The band edge of a layered potential

(a) A particle on the line has H = −d²/dx² + V (ħ²/2m = 1). V is periodic, and each period has layers of widths w = (1/2, 1/2, 1/2, 1/2, 1) and heights h = (0, 4, 8, 10, 1). Enclose the bottom E₀ of the spectrum.
(b) As in (a), with h = (0, 10, 8, 10, 1).
(c) As in (a), with h = (0, 16, 8, 10, 1).

Bounds are rounded outwards (lower ones down, upper ones up), the free gap is rounded down, and the rank-one test's sum is rounded up. Percentages come from the rounded numbers as printed.

(a) The bottom belongs to a periodic function, and H ≥ V + W′ − W² for any W. The mean of V is μ = (2 + 4 + 5 + 1)/3 = 4, an upper bound. With W′ = μ − V, W passes the interfaces at 0, 2, 2, 0, −3, 0 plus a constant, so centring it gives E₀ ≥ 4 − (5/2)² = −9/4 = −2.25, no better than min V.

On one period −d²/dx² ≥ Δ(1 − |1⟩⟨1|), with Δ ≤ 4π²/(Σw)², the free gap, and |1⟩ the normalized constant. By Cauchy–Schwarz, H ≥ E if E < Δ and Σw/(h + Δ − E) ≤ Σw/Δ. Here 4π²/9 > 13/3 = Δ, and E = 2 passes the rank-one test: 3/14 + 3/38 + 3/62 + 3/74 + 3/10 ≤ 0.683 ≤ 9/13. So E₀ ≥ 2.

For an upper bound let g be periodic with mean zero and g″ = V − μ, so that ∫Vg = −∫g′². At depth t in each layer, the first-order correction is
  g = 1 − t/12 − 2t²: ∫g′² = 217/288, ∫g² = 5927/17280
  g = 11/24 − 25t/12: ∫g′² = 625/288, ∫g² = 163/3456
  g = −7/12 − 25t/12 + 2t²: ∫g′² = 217/288, ∫g² = 7817/17280
  g = −9/8 − t/12 + 3t²: ∫g′² = 397/288, ∫g² = 3661/8640
  g = −5/12 + 35t/12 − 3t²/2: ∫g′² = 397/144, ∫g² = 511/1080
In all ∫g′² = 125/16, ∫g² = 10019/5760 and ∫(V − μ)g² = 749/480. So 1 + (2/3)g gives E₀ ≤ 4 + (−125/18 + 749/1080)/(3 + 10019/12960) < 2.344.

So 2.000 ≤ E₀ ≤ 2.344, a gap of 20% of the depth below V's mean (1.69). Numerically (uncertified) E₀ ≈ 2.3053. On the same scale the lower bounds −2.250 and 2.000 miss it by 270% and 18%, and the upper bounds 4.000 and 2.344 by 100% and 2.3%.

(b) The mean of V is μ = (5 + 4 + 5 + 1)/3 = 5, an upper bound. With W′ = μ − V, W passes the interfaces at 0, 5/2, 0, −3/2, −4, 0 plus a constant, so centring it gives E₀ ≥ 5 − (13/4)² = −89/16 > −5.563, no better than min V.

Here 4π²/9 > 13/3 = Δ, and E = 11/5 passes the rank-one test: 15/64 + 15/364 + 15/304 + 15/364 + 15/47 ≤ 0.6853 ≤ 9/13. So E₀ ≥ 11/5 = 2.2.

At depth t in each layer, the first-order correction is
  g = 13/12 − 5t/6 − 5t²/2: ∫g′² = 175/72, ∫g² = 29/108
  g = 1/24 − 10t/3 + 5t²/2: ∫g′² = 175/72, ∫g² = 187/864
  g = −1 − 5t/6 + 3t²/2: ∫g′² = 7/72, ∫g² = 2537/4320
  g = −25/24 + 2t/3 + 5t²/2: ∫g′² = 151/72, ∫g² = 113/432
  g = −1/12 + 19t/6 − 2t²: ∫g′² = 97/36, ∫g² = 1793/2160
In all ∫g′² = 39/4, ∫g² = 779/360 and ∫(V − μ)g² = −23/45. So 1 + (2/3)g gives E₀ ≤ 5 + (−26/3 − 92/405)/(3 + 779/810) = 8841/3209 < 2.756.

So 2.200 ≤ E₀ ≤ 2.756, a gap of 24% of the depth below V's mean (2.28). Numerically (uncertified) E₀ ≈ 2.7247. On the same scale the lower bounds −5.563 and 2.200 miss it by 363% and 23%, and the upper bounds 5.000 and 2.756 by 100% and 1.4%.

(c) The mean of V is μ = (8 + 4 + 5 + 1)/3 = 6, an upper bound. With W′ = μ − V, W passes the interfaces at 0, 3, −2, −3, −5, 0 plus a constant, so centring it gives E₀ ≥ 6 − 4² = −10, no better than min V.

Here 4π²/9 > 13/3 = Δ, and E = 9/4 passes the rank-one test: 6/25 + 6/217 + 6/121 + 6/145 + 12/37 ≤ 0.683 ≤ 9/13. So E₀ ≥ 9/4 = 2.25.

At depth t in each layer, the first-order correction is
  g = 7/6 − 19t/12 − 3t²: ∫g′² = 1477/288, ∫g² = 2041/8640
  g = −3/8 − 55t/12 + 5t²: ∫g′² = 925/288, ∫g² = 1139/1728
  g = −17/12 + 5t/12 + t²: ∫g′² = 133/288, ∫g² = 1651/2160
  g = −23/24 + 17t/12 + 2t²: ∫g′² = 889/288, ∫g² = 2717/17280
  g = 1/4 + 41t/12 − 5t²/2: ∫g′² = 421/144, ∫g² = 37/27
In all ∫g′² = 237/16, ∫g² = 18359/5760 and ∫(V − μ)g² = 691/1440. So 1 + (1/2)g gives E₀ ≤ 6 + (−711/64 + 691/5760)/(3 + 18359/23040) < 3.11.

So 2.25 ≤ E₀ ≤ 3.11, a gap of 28% of the depth below V's mean (3.07). Numerically (uncertified) E₀ ≈ 2.929. On the same scale the lower bounds −10.00 and 2.25 miss it by 421% and 22%, and the upper bounds 6.00 and 3.11 by 100% and 5.9%.